Ground-state energy of soft matter in the plane with the harmonic contact repulsion max(0, 1 − r/1.9)²

Identical classical particles lie in the plane at mean density 1, with the pair energy v(r) = max(0, 1 − r/1.9)². They may coincide. Bound e₀, the infimum of the energy per particle e over all periodic configurations, with any cell and any number of particles in it.

Bounds are rounded outwards (lower ones down, upper ones up). Unless stated otherwise, gaps come from the printed bounds, and shares of the gap are rounded so that they add up.

Poisson summation gives, for any smooth and rapidly falling radial h,
e = [ĥ(0) − h(0)]/2 + ½ Σ n (v − h)(r) + ½ Σ m ĥ(k),
where n is the mean number of partners at distance r, m ≥ 0 is the Bragg intensity at |k| > 0 (1 for each reciprocal vector of a lattice), and transforms use exp(−2πik·x). The first term is Cohn and Kumar's bound if h ≤ v and ĥ ≥ 0. Numerically v̂(0) = 1.8902, and v̂ stays above −10⁻⁵ up to k = 4.

The best trial crystal from a wider scan, and four of its rivals, with each pair on a site costing v(0) = 1. Both v and e use the unrounded r, and e covers all shells, with the tail bounded.
crystal | per site | first three r (n) on other sites | v(r) | e, at most
honeycomb | 1 | 0.877 (3), 1.52 (6), 1.755 (3) | 0.290, 0.0401, 0.00584 | 0.56350
triangular | 1 | 1.075 (6), 1.861 (6), 2.149 (6) | 0.189, 0.000417, 0 | 0.5675
kagome | 1 | 0.931 (4), 1.612 (4), 1.861 (6) | 0.260, 0.0230, 0.000417 | 0.5679
triangular | 2 | 1.52 (12), 2.632 (12), 3.039 (12) | 0.0401, 0, 0 | 0.741
square | 2 | 1.414 (8), 2 (8), 2.828 (8) | 0.0654, 0, 0 | 0.762
Thick alternating slabs of two crystals do better: triangular with 1 per site (volume 0.94 per particle, e ≤ 0.61959) and honeycomb with 1 per site (volume 1.01 per particle, e ≤ 0.55402). The lever rule gives them 1/7 and 6/7 of the particles, so e₀ ≤ 0.56339.

A certificate of degree 3. With x = 0.5πr² and y = πk²/0.5, the transform takes x, x², x³ times e⁻ˣ to 1 − y, 2 − 4y + y², 6 − 18y + 9y² − y³ times 0.5^(−1) e⁻ʸ. So
h = (0.6638 + 0.14x + 0.1306x² − 0.03284x³) e⁻ˣ has
ĥ = 0.5^(−1) (0.86796 − 0.07128y − 0.16496y² + 0.03284y³) e⁻ʸ.
Interval arithmetic proves h ≤ v and ĥ ≥ 0. It's nearly tight at r = 0.97 (v = 0.2396, h = 0.2395), r = 1.81 (v = 0.002244, h = 0.002139) and k = 0.75 (ĥ = 0.00031). With ĥ(0) = 1.7359 it gives e₀ ≥ 0.536.

Higher degrees, verified in the same way, with the best of five widths. Gaps are relative to the correlation energy, 0.3817, by which the upper bound undercuts the 0.9451 of uncorrelated particles. The shells (uncertified) are the first with a weight over 0.001 in the relaxed optimum, the cheapest n, m ≥ 0 that obey Poisson's formula to that degree. No configuration need have them.
degree | x/πr² | r (n) | k (m) | lower bound | gap | seconds (for that width)
3 | 0.5 | 0.973 (4.4), 1.812 (11.9) | 0.754 (1.14) | 0.5370 | 6.9% | 0.04
7 | 1 | 0.967 (4.06), 1.365 (1.2), 1.792 (9.02) | 0.735 (0.82), 1.198 (6.2) | 0.5515 | 3.1% | 0.06
15 | 1 | 0.974 (4.22), 1.428 (1.14), 1.78 (8.4) | 0.735 (0.8), 1.196 (6.21) | 0.5531 | 2.7% | 0.09
27 | 1 | 0.978 (4.29), 1.449 (1.09), 1.779 (8.32) | 0.735 (0.79), 1.195 (6.24) | 0.5532 | 2.7% | 0.1
41 | 1.5 | 0.978 (4.29), 1.451 (1.1), 1.779 (8.31) | 0.735 (0.79), 1.195 (6.24) | 0.5532 | 2.7% | 0.2
So 0.5532 ≤ e₀ ≤ 0.56339.

The gap, from unrounded values, shell by shell in the best trial state (within a slab, m is multiplied by its density):
crystal, per site | shell | n or m | share of gap
triangular, 1 | r = 1.042 | 6 | 0.5%
triangular, 1 | r = 1.805 | 6 | 0.1%
triangular, 1 | k = 1.108 | 6.38 | 7.5%
triangular, 1 | k = 1.92 | 6.38 | 0.1%
honeycomb, 1 | r = 0.882 | 3 | 9.6%
honeycomb, 1 | r = 1.527 | 6 | 1.1%
honeycomb, 1 | k = 0.756 | 1.49 | 3.3%
honeycomb, 1 | k = 1.31 | 5.94 | 43.0%
The density difference between the slabs, which is intensity near k = 0, supplies 5.5%. Farther shells supply 29.3%.

The last h also proves e₀ ≥ 0.88304ρ − 0.32984 at every density ρ.

The relaxed optimum ignores that particles are indivisible. Its shells, unrounded, give the count X in a random disc of area 2.6 the variance 0.139, but an integer with that mean has at least 0.24. Averaging (X − 2)(X − 3) ≥ 0 gives Yamada's condition Σ n γ(r) ≥ 4.4, where γ is the overlap of two such windows, which ends at r = 1.819. So h + λγ ≤ v adds 2.2λ to the bound. With λ ≈ 0.052 and a new h of degree 41, 0.55477 ≤ e₀ ≤ 0.56339, which closes 15% of the gap. The first shells move to r (n) = 0.992 (4.51), 1.625 (3.72), 1.851 (5.74), 2.527 (7.58).